An electron and a repulsive charge in a disc with a magnetic field and a Neumann wall: Temple and Lehmann bounds

In effective atomic units, H = ½(−i∇ + A)² + 1/r acts in the 2D continuum region r < 2, with ∂ψ/∂r = 0 at r = 2. The vector potential A_φ = ½r describes a uniform field B = 1. States go as e^(imφ). Enclose E, the lowest level with m = 0. Levels are counted within that sector.

Bounds, including intermediate ones, are rounded outwards (lower ones down, upper ones up). Gaps and percentages come from the printed numbers.

If E < ρ ≤ E₂, the second level, then (H − E)(H − ρ) ≥ 0. That gives Temple's E ≥ ⟨H⟩ − variance/(ρ − ⟨H⟩) whenever ⟨H⟩ < ρ. Here ½(m/r + A_φ)² = 0.125r². Since 1/r + 0.125r² ≥ 0.944, and the second level without it is at least 1.835, E₂ ≥ 2.779. Rounding down, take ρ = 2.7.

Put r = 2x and write the radial function as f(x). On 0 < x < 1,
  Hf = [−x f″ − f′ + (4 + 4x³)f]/(8x).
The measure is x dx, and f needs f′(1) = 0. In two dimensions ⟨H²⟩ diverges without the cusp f′(0) = 4f(0), so that is imposed too. The first three basis functions are
  f₁ = 1 + 4x − 2x²,  Hf₁ = 3 − x + ½x² + 2x³ − x⁴
  f₂ = 3x² − 2x³,  Hf₂ = −3/2 + (15/4)x − x² + (3/2)x⁴ − x⁵
  f₃ = 4x³ − 3x⁴,  Hf₃ = −(9/2)x + 8x² − (3/2)x³ + 2x⁵ − (3/2)x⁶
i, j | ⟨fᵢ, fⱼ⟩ | ⟨fᵢ, Hfⱼ⟩ | ⟨Hfᵢ, Hfⱼ⟩
1, 1 | 109/30 | 3443/840 | 5893/1260
1, 2 | 83/84 | 2759/2520 | 25831/22176
2, 2 | 2/7 | 599/1680 | 119381/221760
1, 3 | 361/420 | 4783/5040 | 11339/11088
2, 3 | 43/168 | 3103/9240 | 404273/720720
3, 3 | 7/30 | 147/440 | 978739/1441440

Alone, f₁ has ⟨H⟩ = 3443/3052 ≈ 1.12811 and variance 0.01461. Subtracting 0.01461/1.572 ≈ 0.00929 gives E ≥ 1.11882.
The 2×2 secular equation 784440ε² − 3847452ε + 3337051 = 0 has roots 1.1258 and 3.7791 (rounded up), so E ≤ 1.1258. Lehmann's vector, which maximizes the Temple bound, is near
  f = 2f₁ + f₂ = 2 + 8x − x² − 2x³,
  Hf = 9/2 + (7/4)x + 4x³ − ½x⁴ − x⁵,
with ⟨H⟩ = 106501/94608 ≈ 1.125708 and variance 0.006288. Subtracting 0.006288/1.574 ≈ 0.003995 gives E ≥ 1.12171.
The 3×3 secular equation ε³ − 13.55993ε² + 46.57935ε − 36.66204 ≈ 0 has roots 1.1250, 3.7546 and 8.6806 (rounded up), so E ≤ 1.1250. Lehmann's vector is near
  f = 4f₁ + 6f₂ − 3f₃ = 4 + 16x + 10x² − 24x³ + 9x⁴,
  Hf = 3 + 32x − 28x² + (25/2)x³ + 5x⁴ − 12x⁵ + (9/2)x⁶,
with ⟨H⟩ = 915777/814088 ≈ 1.1249116 and variance 8.215e-5. Subtracting 8.215e-5/1.575 ≈ 0.0000522 gives E ≥ 1.1248594.

More polynomials close the gap, which is given relative to Δ = E₂ − E ≈ 2.61:
functions | Ritz upper | Temple with Ritz's vector | Lehmann lower | gap/Δ | seconds
1 | 1.1282 | 1.1188 | 1.1188 | 0.0036 | 0.002
2 | 1.1258 | 1.1217 | 1.1218 | 0.0015 | 0.002
3 | 1.124912 | 1.124858 | 1.124864 | 1.8e-5 | 0.004
4 | 1.124908 | 1.124895 | 1.124896 | 4.6e-6 | 0.005
6 | 1.124906649 | 1.124906631 | 1.124906634 | 5.7e-9 | 0.008

The lower bound that each floor gives, with three functions (the last is min Hψ/ψ for a polynomial with one node):
floor | ρ | Lehmann
potential's minimum | 2.779 | 1.1248667
local energy | 3.73 | 1.1248985
At ρ = 2.7, raising the lower bound from 1.124864 to 1.124906634 closes 89% of the 3-function gap.

The sector's lowest level of H + g/r is concave in g, with slope ⟨1/r⟩. Local-energy bounds put it above 1.2014 at g = 0.1, above 1.0471 at g = −0.1 and below 1.1250 at g = 0. The two chords give 0.764 ≤ ⟨1/r⟩ ≤ 0.779.